Lowest level of a dodecomino with free and hard walls

· A B · ·
· C D · ·
E F G H I
J K L · ·

In the union of these 12 unit squares, a particle has the energy ∫|∇ψ|² + ∮αψ², so that ∂ψ/∂n + αψ = 0 on the boundary. Here α = ∞ (hard, ψ = 0) along the right of BD and the top of HI; and α = 0 (free, or Neumann) on every other wall. Bound the lowest eigenvalue λ, in the continuum. Which shared edges matter most to the lower bound?

Bounds are rounded outwards (lower ones down, upper ones up). Gaps and losses come from the printed bounds.

Along a straight run of squares, the energy per unit probability is at least the lowest level of an interval with the same length and end coefficients.

direction | runs | length | α at the ends | level ≥
along x | AB, CD | 2 | 0, ∞ | 0.616
along x | EFGHI | 5 | 0, 0 | 0
along x | JKL | 3 | 0, 0 | 0
along y | ACFK, BDGL | 4 | 0, 0 | 0
along y | EJ | 2 | 0, 0 | 0
along y | H, I | 1 | 0, ∞ | 2.467

No square's two runs are cheaper than E's, so slicing gives only λ ≥ 0.

From above, try a piecewise bilinear ψ with these corner values:

 ·  6  4  0  ·  ·
 ·  7  5  0  ·  ·
16 12  8  0  0  0
16 15 11  7  1  0
17 16 13 12  ·  ·

Summed over A to L, ∫|∇ψ|² = (30 + 124 + 154 + 276 + 60 + 150 + 382 + 186 + 4 + 12 + 88 + 120)/6 = 793/3 and ∫ψ² = (1104 + 244 + 2380 + 516 + 7860 + 4836 + 1708 + 228 + 4 + 9222 + 6850 + 4218)/36 = 19585/18. So λ ≤ 4758/19585 ≤ 0.2430.

Hersch's method gives each shared edge its own number p, and adds p∫ψ² over that edge to the energy on one side and −p∫ψ² on the other, which changes nothing in total. Each square then separates into intervals with these Robin coefficients at their ends (α at walls), and λ is at least the lowest square's level. The table gives each interval's two coefficients and its ground state, with rounded constants and coordinates measured within the square, and adds up the exact levels, each rounded down.

square | x ends: ground state | y ends: ground state | level ≥
A | (0, 0.78): cos(0.783x) | (−0.36, 0): cosh(0.638(1−y)) | 0.613 − 0.408 = 0.205
B | (−0.78, ∞): sin(0.795(1−x)) | (−0.36, 0): cosh(0.638(1−y)) | 0.631 − 0.408 = 0.223
C | (0, 0.66): cos(0.733x) | (−0.5, 0.36): cosh(0.579(1−y) + 0.73) | 0.537 − 0.336 = 0.201
D | (−0.66, ∞): sin(0.976(1−x)) | (−0.74, 0.36): cosh(0.857(1−y) + 0.45) | 0.953 − 0.736 = 0.217
E | (0, 0.3): cos(0.522x) | (−0.07, 0): cosh(0.268(1−y)) | 0.272 − 0.072 = 0.200
F | (−0.3, 0.38): sinh(0.182(1−x) + 0.52) | (−0.16, 0.5): cos(0.483y + 0.32) | −0.034 + 0.233 = 0.199
G | (−0.38, 1.49): sin(0.628(1−x) + 0.40) | (−0.54, 0.74): sinh(0.433(1−y) + 0.67) | 0.394 − 0.188 = 0.206
H | (−1.49, 1.36): cosh(1.50(1−x) + 1.5) | (0, ∞): cos(πy/2) | −2.242 + 2.467 = 0.225
I | (−1.36, 0): cosh(1.50(1−x)) | (0, ∞): cos(πy/2) | −2.256 + 2.467 = 0.211
J | (0, 0.14): cos(0.366x) | (0, 0.07): cos(0.262y) | 0.133 + 0.068 = 0.201
K | (−0.14, 0.23): cos(0.237x + 0.53) | (0, 0.16): cos(0.390y) | 0.056 + 0.151 = 0.207
L | (−0.23, 0): cosh(0.499(1−x)) | (0, 0.54): cos(0.675y) | −0.249 + 0.455 = 0.206

Hence λ ≥ 0.199, set by F. Subdividing tightens this. Each row below uses the optimal p on its grid for the lower bound, and Rayleigh–Ritz with piecewise biquadratic functions for the upper one. Graded parts grow as 1:3:5:… from both ends.

parts per side | numbers p | functions | lower | upper | gap/upper | time
1 | 15 | 58 | 0.203 | 0.223 | 9.0% | 10 ms
2 equal | 78 | 212 | 0.2116 | 0.2205 | 4.0% | 30 ms
4 graded | 348 | 808 | 0.2164 | 0.2194 | 1.4% | 50 ms
8 graded | 1464 | 3152 | 0.21833 | 0.21920 | 0.40% | 0.2 s
16 graded | 6000 | 12448 | 0.21893 | 0.21917 | 0.11% | 0.9 s

The undivided squares give 0.2039 with optimal p. Here one edge at a time is held at p = 0, a plain Neumann cut, and the others are re-optimized.

edge | size of its best p | λ ≥ | loss
G–H | 1.50 | 0.1486 | 0.0553
G–L | 0.54 | 0.1523 | 0.0516
C–F | 0.50 | 0.1609 | 0.0430
E–F | 0.30 | 0.1654 | 0.0385
A–B | 0.79 | 0.1792 | 0.0247
C–D | 0.66 | 0.1830 | 0.0209
K–L | 0.23 | 0.1841 | 0.0198
F–G | 0.38 | 0.1871 | 0.0168
D–G | 0.74 | 0.1873 | 0.0166
J–K | 0.14 | 0.1920 | 0.0119
A–C | 0.37 | 0.1922 | 0.0117
F–K | 0.15 | 0.1982 | 0.0057
E–J | 0.07 | 0.2008 | 0.0031
H–I | 1.36 | 0.2014 | 0.0025

No other edge costs more than the last row.